Bound states of a waveguide link with two leads

· · · · A · ·
· B · C D E F
G H I J K · ↓
· · L · ↓ · ·

The lettered columns are 3, 3, 3, 3, 3, 3 and 3 wide, and the rows, from the top, 2, 3, 2 and 2 high. Each arrow continues its row or column to infinity. With hard walls, bound the eigenvalues λₙ of −∇² below the continuum.

Bounds are rounded outwards (lower ones down, upper ones up). Gaps and binding energies come from the printed numbers.

The leads are 3 wide, so the continuum's edge is π²/9 = 1.096623. Hersch's method gives each shared border its own number p, and adds p∫ψ² over that border to the energy on one side and −p∫ψ² on the other, which changes nothing in total. Each piece then separates into intervals with these Robin coefficients at their ends (∞ at walls), and λ₁ is at least the lowest piece's level. The table gives each interval's two coefficients and its ground state, with rounded constants and coordinates measured within the piece, and adds up the exact levels, each rounded down.

piece | x ends: ground state | y ends: ground state | level ≥
A | (∞, ∞): sin(πx/3) | (−0.86, ∞): sinh(0.790(2−y)) | 1.096 − 0.625 = 0.471
B | (∞, ∞): sin(πx/3) | (−0.8, ∞): sinh(0.786(3−y)) | 1.096 − 0.618 = 0.478
C | (∞, −0.19): sin(0.363x) | (0.11, ∞): sin(0.586(3−y)) | 0.131 + 0.342 = 0.473
D | (0.19, 0.78): sin(0.471(3−x) + 0.54) | (0.25, 0.86): sin(0.502(3−y) + 0.53) | 0.221 + 0.251 = 0.472
E | (−0.78, 0.46): cosh(0.784(3−x) + 0.67) | (∞, ∞): sin(πy/3) | −0.615 + 1.096 = 0.481
F | (−0.46, ∞): sinh(0.370(3−x)) | (0.79, ∞): sin(0.786(3−y)) | −0.137 + 0.618 = 0.481
G | (∞, −1.41): sinh(1.41x) | (∞, ∞): sin(πy/2) | −1.987 + 2.467 = 0.480
H | (1.41, −0.86): sinh(0.858x + 0.71) | (∞, 0.8): sin(1.10y) | −0.736 + 1.209 = 0.473
I | (0.86, −0.87): cosh(0.870x + 2.6) | (0.86, ∞): sin(1.11(2−y)) | −0.757 + 1.241 = 0.484
J | (0.87, −0.27): sinh(0.148x + 0.17) | (∞, −0.11): sin(0.708y) | −0.022 + 0.501 = 0.479
K | (0.27, ∞): sin(0.654(3−x)) | (0.79, −0.25): sin(0.230y + 0.28) | 0.427 + 0.053 = 0.480
L | (∞, ∞): sin(πx/3) | (∞, −0.86): sinh(0.790y) | 1.096 − 0.625 = 0.471

The leads at F and K, with p = −0.79, have π²/9 − 0.79² ≥ 0.472. So λ₁ ≥ 0.471.

Cutting off a lead 1.5 widths down with a Robin wall of coefficient κ leaves a tail that costs at least its threshold minus κ². So λₙ is at least the smaller of that and the cut region's n-th level, which finite elements bound by Lehmann–Goerisch. The same functions, with tails that decay at the rate κ, give upper bounds. Binding is the edge minus the upper bound.

n | κ | lower | upper | binding/edge | gap/binding
1 | 0.7564 | 0.524283 | 0.524288 | 52.2% | 0.00087%
2 | 0.3066 | 1.00252 | 1.00258 | 8.58% | 0.064%
3 | 0.08193 | 1.089867 | 1.089900 | 0.61% | 0.49%

Neumann cuts at the arrows' tails leave level 4 at or above 1.193, so exactly three levels lie below the edge. The maps give the trial probabilities in percent (uncertified), with the sign of ψ, or ± where both signs matter.

n = 1, with 1% in the leads:
 ·  ·  ·  ·  2  ·  ·
 · <1  · 22 46  2 <1
<1 <1 <1 10 17  ·  ·
 ·  · <1  ·  ·  ·  ·

n = 2, with 18% in the leads:
  ·   ·   ·   ·  +2   ·   ·
  ·  <1   ·  −6 +11 +24 +32
 <1  <1  <1  −5  −2   ·   ·
  ·   ·  <1   ·   ·   ·   ·

n = 3, with 42% in the leads:
  ·   ·   ·   ·  +4   ·   ·
  ·  <1   ·  −7 +20  ±4 −11
 <1  <1  −1  −8  −3   ·   ·
  ·   ·  <1   ·   ·   ·   ·